Moment hierarchy for a compass–Heisenberg-type model on the triangular lattice, K = −1, J = 0.2

Spins 1/2 with Pauli matrices σ = (X, Y, Z) sit on the infinite triangular lattice. Its 2D cell has three sites (A1 to A3), and A2(−1,0) is A2 shifted by (−1,0) cells. Each cell's nine bonds are equivalent, with K = −1: x-bonds A1–A2, A1–A2(−1,0), A1–A2(−1,1); y-bonds A1–A3, A1–A3(−1,0), A1–A3(0,−1); z-bonds A2–A3, A2–A3(0,−1), A2–A3(1,−1).
H = Σ K σᵞᵢσᵞⱼ + J Σ σᵢ·σⱼ counts each bond once, with J = 0.2. Here γ is the bond's own axis. Bound the ground-state energy per site, e.

Bounds and proved ranges are rounded outwards (lower ends down, upper ends up). Gaps and percentages come from the printed numbers.

Let k be the mean of ⟨σᵞσᵞ⟩ over the bonds and c that of ⟨σ·σ⟩ over the bonds. Then e = −3k + 0.6 c. A symmetry that permutes the bonds' axes permutes X, Y and Z with them, by a rotation that includes time reversal if the permutation is odd. One bond is diagonal in Bell states, with levels 0.4, 1.2, −0.8, −0.8. Term by term, e ≥ −3 × 0.8 = −2.4000.

Any state bounds e from above. These repeat a unit along the given cell vectors, perhaps with commuting or disjoint gates on top, so that interval arithmetic can evaluate them on the infinite lattice.
optimized unit | repeated by | e ≤
three unentangled spins | (1,0) (0,1) | −1.3348
three spins with 9 commuting gates exp(−iθSᶻSᶻ), one a bond, in local axes | (1,0) (0,1) | −1.3700
one 15-site cluster | (2,−3) (1,1) | −1.3606
one 12-site cluster joined by two 4-site gates | (2,0) (0,2) | −1.3694

The matrix ⟨P†Q⟩ over any list of operators is positive semidefinite in every state. A ground state averaged over symmetries keeps its energy, so entries can be equated under translations and 36 point operations, and many vanish or coincide by spin symmetries and time reversal. Optimizing over the remaining entries, or moments, is a semidefinite program, whose dual certificate is verified in interval arithmetic. The list is centred on A1, with 1 included, and reach is the sum of an operator's sites' distances from the centre, in bonds. For example, with A1, A2, A3, A2(−1,0) as sites 0 to 3, the matrix's real part includes
P \ Q | X₀ | X₁ | X₂ | iZ₀Y₂ | iZ₀Y₃
X₀ | 1 | k | ⟨X₀X₂⟩ | k | ⟨X₀X₂⟩
X₁ | k | 1 | ⟨X₀X₂⟩ | 0 | 0
X₂ | ⟨X₀X₂⟩ | ⟨X₀X₂⟩ | 1 | −⟨X₀X₂⟩ | 0
iZ₀Y₂ | k | 0 | −⟨X₀X₂⟩ | 1 | ⟨Y₂Y₃⟩
iZ₀Y₃ | ⟨X₀X₂⟩ | 0 | 0 | ⟨Y₂Y₃⟩ | 1

rung | operators added (how many) | moments | e ≥ | relative gap to −1.3700 | uncertified k, c | seconds
1 | X, Y, Z to reach 1 (21); H's own bond strings to reach 1 (18) | 6 | −1.5378 | 12% | 0.59, 0.39 | <0.1
2 | X, Y, Z to reach 3 (111); H's own bond strings to reach 4 (126) | 194 | −1.4697 | 7.3% | 0.54, 0.27 | 0.2
3 | other Pauli strings on bonds to reach 4 (252) | 398 | −1.4695 | 7.3% | 0.54, 0.27 | 0.5
4 | products of spins two steps apart to reach 2 (189) | 936 | −1.4319 | 4.5% | 0.52, 0.22 | 1
5 | three-spin products to reach 2 (405) | 1145 | −1.4017 | 2.3% | 0.50, 0.18 | 4
6 | X, Y, Z to reach 4 (183); H's own bond strings to reach 5 (216); other Pauli strings on bonds to reach 5 (432); three-spin products to reach 3 (1053) | 3607 | −1.3906 | 1.5% | 0.49, 0.15 | 34
Three-spin products live on connected triples.

Starting from rung 5's −1.4017, each group of operators is either dropped or extended by one shell, and the extensions' gains were used to choose rung 6:
operators | e ≥ if dropped | next reach (how many) | moments | e ≥ if extended
X, Y, Z | −1.4043 | 4 (183) | 1656 | −1.4015
H's own bond strings | −1.4026 | 5 (216) | 1469 | −1.3985
other Pauli strings on bonds | −1.4051 | 5 (432) | 1561 | −1.3976
products of spins two steps apart | −1.4073 | 3 (405) | 1793 | −1.3984
three-spin products | −1.4319 | 3 (1053) | 2293 | −1.3934
Dropping three-spin products costs most, 0.0302 or 95% of that rung's gap. Of the extensions that were run, that of three-spin products gains most, 0.0083 or 26% of that rung's gap.

Rung 6 raises the −2.4000 found by hand to −1.3906, with a separate certificate that isn't printed. So −1.3906 ≤ e ≤ −1.3700, which is 0.0352 to 0.0558 below the unentangled state's −1.3348. Diagonalizing 12 sites with periods (2,−2) (1,1) gives an uncertified −1.3981, which the lower bound rules out for the infinite lattice. Minimizing and maximizing a mean under rung 5 and e ≤ −1.3700 bounds it too.
symmetry-averaged mean | rung 6, uncertified | best trial state | proved range
k | 0.494 | 0.478 | 0.449 to 0.534
c | 0.154 | 0.107 | −0.036 to 0.384

At other values of J, rung 5 and a state with commuting gates, its repeating unit and angles chosen afresh for each row, give these bounds, beside the rung's uncertified means:
J | e ≥ | e ≤ | relative gap | k | c
−0.4 | −2.5049 | −2.4559 | 2.0% | 0.49 | 0.86
−0.2 | −2.0187 | −1.9583 | 3.1% | 0.52 | 0.75
0 | −1.6236 | −1.5618 | 4.0% | 0.54 | 0.54
0.4 | −1.4180 | −1.4149 | 0.22% | 0.39 | −0.21
0.6 | −1.6145 | −1.6119 | 0.16% | 0.28 | −0.43
1 | −2.2674 | −2.2087 | 2.7% | 0.12 | −0.63